Delsarte–Yudin and Cohn–Woo three-point bounds for 33 axes on ℝP⁵ with the Coulomb repulsion 1/r

N = 33 undirected axes in ℝ⁶ act as classical particles. Two at an angle θ have the distance r = sin θ. The energy E sums 1/r over all 528 pairs, and E₀ is its minimum.

Bounds are rounded outwards (lower ones down, upper ones up). The percentages that pairs and triples leave or close come from the printed bounds.

With t = cos²θ, a pair has f(t) = 1/(1 − t)^(1/2). The zonal polynomials of ℝP⁵ are P₁ = (6t − 1)/5, P₂ = (80t² − 48t + 3)/35, P₃ = (112t³ − 120t² + 30t − 1)/21, P₄ = (2304t⁴ − 3584t³ + 1680t² − 240t + 5)/165, … By the addition theorem, each structure factor S_k = 1 + (2/33) Σ_pairs P_k(t) is a sum of squares. For h = Σ c_k P_k,
E = 544.5 c₀ − 16.5 h(1) + Σ_pairs (f − h) + 16.5 Σ_(k≥1) c_k S_k,
so E₀ ≥ 544.5 c₀ − 16.5 h(1) if h ≤ f and c₁, c₂, … ≥ 0.

Where should h touch f? The uniform moments are ⟨t^j⟩ = 1/6, 1/16, 1/32, … If S₁ to S_m vanished, a particle's 32 partners would have Σ t^j = 33⟨t^j⟩ − 1 = 9/2, 17/16, 1/32, … up to j = m. Rule m, the Gauss or Radau quadrature for these sums, puts w partners at each root t of a polynomial. As f's derivatives are nonnegative, its Hermite interpolant there is an h ≤ f. Each has c_k ≥ 0, and proves E₀ ≥ 16.5 Σ w f. The last column is the rule's own 1 + Σ w P_(m+1)(t), which no real configuration can make negative. All entries are calculated from the unrounded t and w.
m | polynomial | t (w) | f(t) | lower bound | S_(m+1)
1 | 64t − 9 | 0.141 (32) | 1.079 | 569.56 | −0.98
2 | t(72t − 17) | 0 (12.94), 0.236 (19.06) | 1.000, 1.144 | 573.332 | 1.2
At m = 3, 320t² + 88t − 23 has a root outside (0, 1). Rule 2 has S₄ = 1.6, S₅ = 0.22, S₆ = 1.5, S₇ = 0.91, S₈ = 0.90, and nothing negative up to k = 14, so by duality those degrees add nothing.

For an explicit h of degree 2, round the nodes to 0, 0.25, 0.25 (doubled where h is tangent). Calculated unrounded and shown to 6 decimals, f's divided differences are
order 0: 1, 1.154701, 1.154701
order 1: 0.618802, 0.7698
order 2: 0.603993
h = 1 + 0.618802t + 0.603993t(t − 0.25)
= 1 + 0.467804t + 0.603993t²
= 1.115717 + 0.691833 P₁ + 0.264247 P₂.
Here f − h = t(t − 0.25)² f⁽³⁾(ξ)/6 ≥ 0, h(1) = 2.071797 and E₀ ≥ 573.32.

Could real particles follow rule 2? Call its shells A, B. The polynomials ℓ_a = Σ ℓ_ak P_k that are 1 on shell a and 0 on the others are 0.2941 − 3.5294 P₁, 0.7059 + 3.5294 P₁. Sums of their products would be uniform averages, so a pair in shell c, at t, would carry 33 Σ ℓ_ak ℓ_bk P_k(t)/n_k − ℓ_a(1)δ_bc − ℓ_b(1)δ_ac triangles with the other sides a and b, where n_k = 1, 20 counts harmonics. The table uses the unrounded t and ℓ.
ab on c | Gram determinant (best signs) | count
AA on A | 1 | 5.215
AB on A | 0.764 | 6.727
BB on A | 0.528 | 12.332
AA on B | 0.764 | 4.567
AB on B | 0.528 | 8.374
BB on B | 0.521 | 9.685
The counts aren't all integers.

For three distinct particles x, y, z let u = x·y, v = x·z, p = y·z − uv and q = (1 − u²)(1 − v²). The zonal polynomials of the azimuths about x become Q₀ = 1, Q₁ = p, Q₂ = (5p² − q)/4, Q₃ = (7p³ − 3pq)/4, Q₄ = (21p⁴ − 14p²q + q²)/8, Q₅ = (33p⁵ − 30p³q + 5pq²)/8, … Averaged over triples, for i, j of the parity of k, M_k[i, j] = 31⟨u^i v^j Q_k⟩ + ⟨u^(i+j) (1 − u²)^k⟩ is positive semidefinite, by the same addition theorem, and the Gram determinant requires q ≥ p². A semidefinite program adds this up to total degree D, and interval arithmetic verifies its bound (D = 24 lost precision and is left out).
D | moments | nearest shells t (w) with w > 0.06, uncertified | lower bound | seconds
8 | 14 | 0 (12.9), 0.24 (19.1) | no gain | 0.09
12 | 33 | 0 (12.9), 0.24 (19.1) | no gain | 0.3
16 | 63 | 0 (12.9), 0.24 (19.1) | no gain | 0.9
20 | 107 | 0.0005 (12.9), 0.21 (5.4), 0.24 (13.7) | 573.347 | 2.8

The best of 1000 numerical descents has, numerically, 33 inequivalent sites, with t from 2×10⁻⁷ to 0.369. Its verified energy gives 573.347 ≤ E₀ ≤ 573.576. Random positions average 597.57, so the correlation energy (the amount that the upper bound saves) is 23.99. Pairs alone leave 1.0% of the correlation energy. Triples close 0% of that at D = 8, 0% at D = 12, 0% at D = 16 and 6.1% at D = 20, leaving 0.95%.

At D = 20 the gain over pairs (uncertified) falls to 76% without M₁, 29% without M₂ and 27% without M₃. It stays above 95% without any one of q ≥ p², M₀, M₄ and M₅. These tests don't cover the other constraints. S₁ to S₄ are 0, 0, 1.2, 1.6 in the relaxed optimum (where 0 means under 10⁻⁴) and 0.00012, 0.0086, 1.3, 1.4 in the trial. On the trial, the certificate's slack comes from M₃ (36%), penalized triangles (29%), M₈ (14%), M₅ (10%), M₂ (6%) and smaller terms (5%). No pair's slack can exceed the gap, so interval bounds on it show that a ground state has every r ≥ 0.24.